Lower bounds from spin-reflection positivity for an acyclic C₁₂H₁₄ non-Kekulé diradical in the Pariser–Parr–Pople model

The molecule is C₁₂H₁₄, with the SMILES [CH2]C([CH2])=CC=CC=C(C=C)C=C. Its 12 carbons, numbered in that order, have one π orbital each, and the 11 bonds are 1–2–3, 4–5–…–10, 11–12, 2–4 and 8–11. The Hamiltonian is H = −t Σ hᵢⱼ + U Σ nᵢ↑nᵢ↓ + Σ Vᵢⱼ(nᵢ − 1)(nⱼ − 1), where hᵢⱼ = Σσ (c†ᵢσ cⱼσ + h.c.) hops along a bond. Here t = 2.4 eV and U = 11.13 eV. The geometry is idealized as flat, with bonds of 1.4 Å and 120° angles; 1–2–4–5, 2–4–5–6, 4–5–6–7, 5–6–7–8, 6–7–8–9, 11–8–9–10 and 7–8–11–12 are trans. The last sum has each pair of atoms once. At r Å apart, Vᵢⱼ is the Mataga–Nishimoto form U/(1 + Ur/14.4) rounded to 0.01 eV, which at the shortest distances gives 5.35 eV at 1.40 Å, 3.87 eV at 2.425 Å and 3.52 eV at 2.80 Å.

E(M) is the lowest energy of this finite lattice model with 12 π electrons and Sᶻ = M, that is, with total spin at least M. We certify these energies and the spin gap.

Bounds are rounded outwards (lower ones down, upper ones up), unless marked ≈. Differences and percentages come from the printed numbers.

Atoms 1, 3, 4, 6, 8, 10 and 12 form one sublattice, against five in the other, and we start from half the difference, M = 1. Exchange particles and holes for the down spins, with a sign on one sublattice. A state becomes a 792×792 matrix W, indexed by the occupations a of seven up electrons and b of seven down holes. H acts as L(W) = TW + WT + D∘W, where T is the spinless hopping, ∘ multiplies entries, and D(a, b) = ½Σᵢⱼ Vᵢⱼ(aᵢ − bᵢ)(aⱼ − bⱼ) with Vᵢᵢ = 11.13 eV. Moving one electron from atom 1 to 2 costs D = 11.13 − 5.35 = 5.78 eV. The matrix V has no eigenvalue below 4.63 eV, so the cross term −a·Vb is minus a Gram matrix.

Replacing a Hermitian W by |W| can't raise that term and changes no other, so some lowest state has W₀ ⪰ 0 (Lieb). If W ≻ 0 and L(W) ⪰ eW, then E(1) tr(W₀W) = tr(W₀L(W)) ≥ e tr(W₀W). This matrix form of Barta's bound needs only 792×792 factorizations for 627,264 amplitudes. The Hückel levels are ±4.955, ±4.500, ±3.235, ±2.400, ±1.525 and 0 (twice) eV. W = 1 has L(W) = 2T, so the lowest seven give e ≈ 2×(−16.615) = −33.230 eV. The best determinant found gives −17.75463 eV and a converged Lanczos vector −19.86527 eV. Errors below are measured from the latter, as shares of the correlation energy between the two, 2.11064 eV.

The matrix exp(−βT) is a projected spin-density-wave state, and multiplying its entries by exp(−gD), a Jastrow factor, keeps it positive (β and g are in 1/eV). With tr W² = 1 and δ = 10⁻⁷ added to the diagonal, the largest e and the Rayleigh quotient bracket E(1) (a dash is below −100):

β | g = 0 | g = 0.02 | g = 0.05 | g = 0.07 | g = 0.1
0.15 | [−24.0, −14.0] | [−24.6, −13.2] | [−25.6, −11.8] | [−26.2, −10.9] | [−27.0, −9.5]
0.3 | [−66, −17.6] | [−27.6, −17.6] | [−22.1, −17.0] | [−22.7, −16.4] | [−23.7, −15.1]
0.4 | [–, −17.8] | [−60, −18.2] | [−21.8, −18.3] | [−21.5, −18.0] | [−22.5, −17.0]
0.7 | [–, −17.0] | [–, −18.1] | [−41, −19.08] | [−26.1, −19.31] | [−22.3, −19.07]
1.5 | [–, −16.0] | [–, −17.3] | [−69, −18.7] | [−51, −19.25] | [−40, −19.42]
3 | [–, −15.8] | [–, −17.1] | [−95, −18.5] | [−87, −19.08] | [−96, −19.31]

The best lower bound here, at β = 0.4 and g = 0.07, errs by 77%, and the best upper bound, at β = 1.5 and g = 0.1, by 21%. The latter state's own lower bound is worse than that of W = 1. Lanczos vectors grown from W = 1 needn't be positive, so δ is tuned for their lower bounds.

steps | least eigenvalue of W | δ | E(1) ≥ | error | E(1) ≤ | error
4 | −0.03 | 0.1 | −25.84 | 283% | −15.997 | 183%
8 | −0.01 | 0.1 | −22.77 | 138% | −19.107 | 36%
12 | −0.009 | 0.1 | −27.04 | 340% | −19.755 | 5.2%
16 | −0.01 | 0.3 | −28.72 | 420% | −19.854 | 0.53%
24 | −10⁻⁴ | 0.001 | −24.99 | 243% | −19.86511 | 0.0076%
32 | −3×10⁻⁵ | 10⁻⁴ | −22.28 | 114% | −19.86526 | 0.00047%

After 110 Lanczos steps, W's eigenvalues begin 0.837, 0.241, 0.215, 0.197 and 0.162, and 21 of the 792 are below 10⁻⁷. With δ = 10⁻¹⁰ it proves −19.86529 ≤ E(1) ≤ −19.86527 eV, in 8.1 s. Other sectors go the same way.

M | size of W | free electrons | E(M) ≥ | E(M) ≤ | E(M) − E(M − 1)
0 | 924 | −33.230 | −19.8653 | −19.8652 | –
1 | 792 | −33.230 | −19.8653 | −19.8652 | [−0.0001, 0.0001]
2 | 495 | −30.180 | −17.9620 | −17.9619 | [1.9032, 1.9034]
3 | 220 | −25.380 | −15.2020 | −15.2019 | [2.7599, 2.7601]
4 | 66 | −18.910 | −11.2153 | −11.2152 | [3.9866, 3.9868]
5 | 12 | −9.910 | −5.7786 | −5.7785 | [5.4366, 5.4368]
6 | 1 | 0.000 | 0.0000 | 0.0000 | [5.7785, 5.7786]

So E(1) belongs to a triplet, no state lies more than 0.0001 eV below it, and the lowest state of higher spin is 1.9032 to 1.9034 eV above it, against 3.050 eV for free electrons.